Onsager's lower bound for Pm³⁸⁺

Pm³⁸⁺ (vanadium-like promethium) has 23 electrons and a fixed nucleus, with H = Σᵢ(−½∇ᵢ² − 61/rᵢ) + W (continuum, nonrelativistic, atomic units), where W sums 1/rᵢⱼ over 253 pairs. Bound its lowest energy E by replacing W with a one-electron potential.

Bounds are rounded outwards (lower ones down, upper ones up). Gaps and percentages come from the printed numbers.

The Hartree–Fock determinant [Ar] 3d⁵ ⁶S gives E ≤ −8604. Its repulsion, 1407, is a spherical Hartree energy of 1562 less X = 155 for exchange and self-interaction. Dropping W leaves hydrogenic shells with 2, 8 and 13 electrons, so E ≥ −61²(2/2 + 8/8 + 13/18) ≥ −10130.

Smear each electron into a unit cloud ∝ exp(−|x − xᵢ|²/s²). By Newton's theorem two clouds repel by at most 1/rᵢⱼ, and the 23 clouds minus any screening charge σ have positive Coulomb energy, a square that we drop. If σ is a sum of Gaussians with charges q and radii a,

W ≥ Σᵢu(rᵢ) − D,  u(r) = Σq erf(r/√(a² + s²))/r − 1/(√(2π)s),  D = ΣΣqq′/√(π(a² + a′²)).

The electrons are now independent, so E is at least the sum of the 23 lowest levels of −½∇² − 61/r + u, less D. One Gaussian, with q = 21.1, a = 0.13 and s = 0.048, makes u = 21.1 erf(r/√0.019204)/r − 1/(0.048√(2π)) and D = 21.1²/(0.13√(2π)) ≤ 1366.26. Sturm counts bound the levels from below, per electron: 1s² −1699.35, 2s² −328.92, 2p⁶ −322.09, 3s² −123.23, 3p⁶ −118.41, 3d⁵ −107.08, so E ≥ −7481.40 − 1366.26 ≥ −8848.

Mean radii run from 0.025 to 0.26, so let each electron take, at each r, the allowed s that makes u largest. Each row refits the parameters (the first four rows start from the later ones), and its gap is measured from −8604.

Gaussians in σ | total charge | allowed widths | E ≥ | gap | gap/X | seconds
1 | 21.1 | 0.048 | −8848 | 244 | 1.57 | 0.9
3 | 23 | 0.044 | −8818 | 214 | 1.38 | 0.7
3 | 22.88 | 0.029, 0.076 | −8767 | 163 | 1.05 | 0.9
3 | 23 | 0.023, 0.042, 0.087 | −8755 | 151 | 0.974 | 0.9
1 | 19.6 | all | −8802 | 198 | 1.28 | 0.6
2 | 22.6 | all | −8746 | 142 | 0.916 | 0.8
3 | 22.7 | all | −8743 | 139 | 0.897 | 2

Of the first row's gap, more Gaussians alone remove 12%, free widths alone 19%, and both 43%.

With the single width 0.044, (q, a) = (1.3, 0.046), (6.3, 0.075), (15.4, 0.2) gives D ≤ 1426.49 and, per electron, the lower bounds 1s² −1684.51, 2s² −326.36, 2p⁶ −317.39, 3s² −120.43, 3p⁶ −115.76, 3d⁵ −105.85, so E ≥ −7390.75 − 1426.49 ≥ −8818.

The last row's (q, a) = (1.9, 0.025), (6.7, 0.076), (14.1, 0.21) gives D ≤ 1470.73 (the unrounded sum of self-energies near 57.6, 236, 378 and cross terms near 180, 143, 477). At a few radii, with one term for each Gaussian and the smeared electron's self-energy last, adding the terms as rounded:

r | best s | u(r) | screened charge 61 − ru
0.01 | 0.016 | 70 + 97 + 75 − 25 = 217 | 58.8
0.02 | 0.018 | 61 + 95 + 75 − 22 = 209 | 56.8
0.05 | 0.028 | 35.7 + 82.7 + 73.7 − 14.2 = 177.9 | 52.1
0.1 | 0.044 | 18.9 + 59.8 + 69.1 − 9.1 = 138.7 | 47.1
0.2 | 0.078 | 9.5 + 33.2 + 55.9 − 5.1 = 93.5 | 42.3
0.5 | 0.21 | 3.80 + 13.38 + 27.71 − 1.90 = 42.99 | 39.5

Its lowest levels, beside those of the bare nucleus:

subshell | electrons | −61²/2n² | level ≥ | running sum
1s | 2 | −1861 | −1657.20 | −3314.40
2s | 2 | −465 | −323.29 | −3960.98
2p | 6 | −465 | −312.40 | −5835.38
3s | 2 | −207 | −117.64 | −6070.66
3p | 6 | −207 | −112.97 | −6748.48
3d | 5 | −207 | −104.59 | −7271.43

So E ≥ −7271.43 − 1470.73 ≥ −8743, and the gap of 139 is 1.6% of the upper bound's size and 9.9% of the repulsion. Deleting each Gaussian in turn, without refitting, costs 54, 256 and 392.

Evaluating each step in the determinant splits the gap (uncertified):

source | first row | last row
smearing | 121.7 | 61.9
square: clouds about their mean | 90.4 | 74.8
square: that mean minus σ | 27.1 | 0.2
the rest: orbital relaxation, mesh and rounding | 4.8 | 2.1

The hole energy, u minus the potential of σ, stands in for exchange. Per electron:

orbital | ⟨r⟩ | s there | exchange | hole energy | ratio
1s | 0.025 | 0.020 | −21.2 | −32.1 | 1.5
2s | 0.11 | 0.047 | −8.17 | −14.4 | 1.8
2p | 0.089 | 0.040 | −8.10 | −16.1 | 2.0
3s | 0.26 | 0.099 | −3.72 | −6.92 | 1.9
3p | 0.25 | 0.095 | −3.48 | −7.32 | 2.1
3d | 0.22 | 0.085 | −3.82 | −7.75 | 2.0

Summed over the determinant's electrons, hole energies overshoot exchange by 22, 60 and 49 in shells n = 1, 2 and 3. The gap is 1.4 times the 3d orbital's binding energy, 102.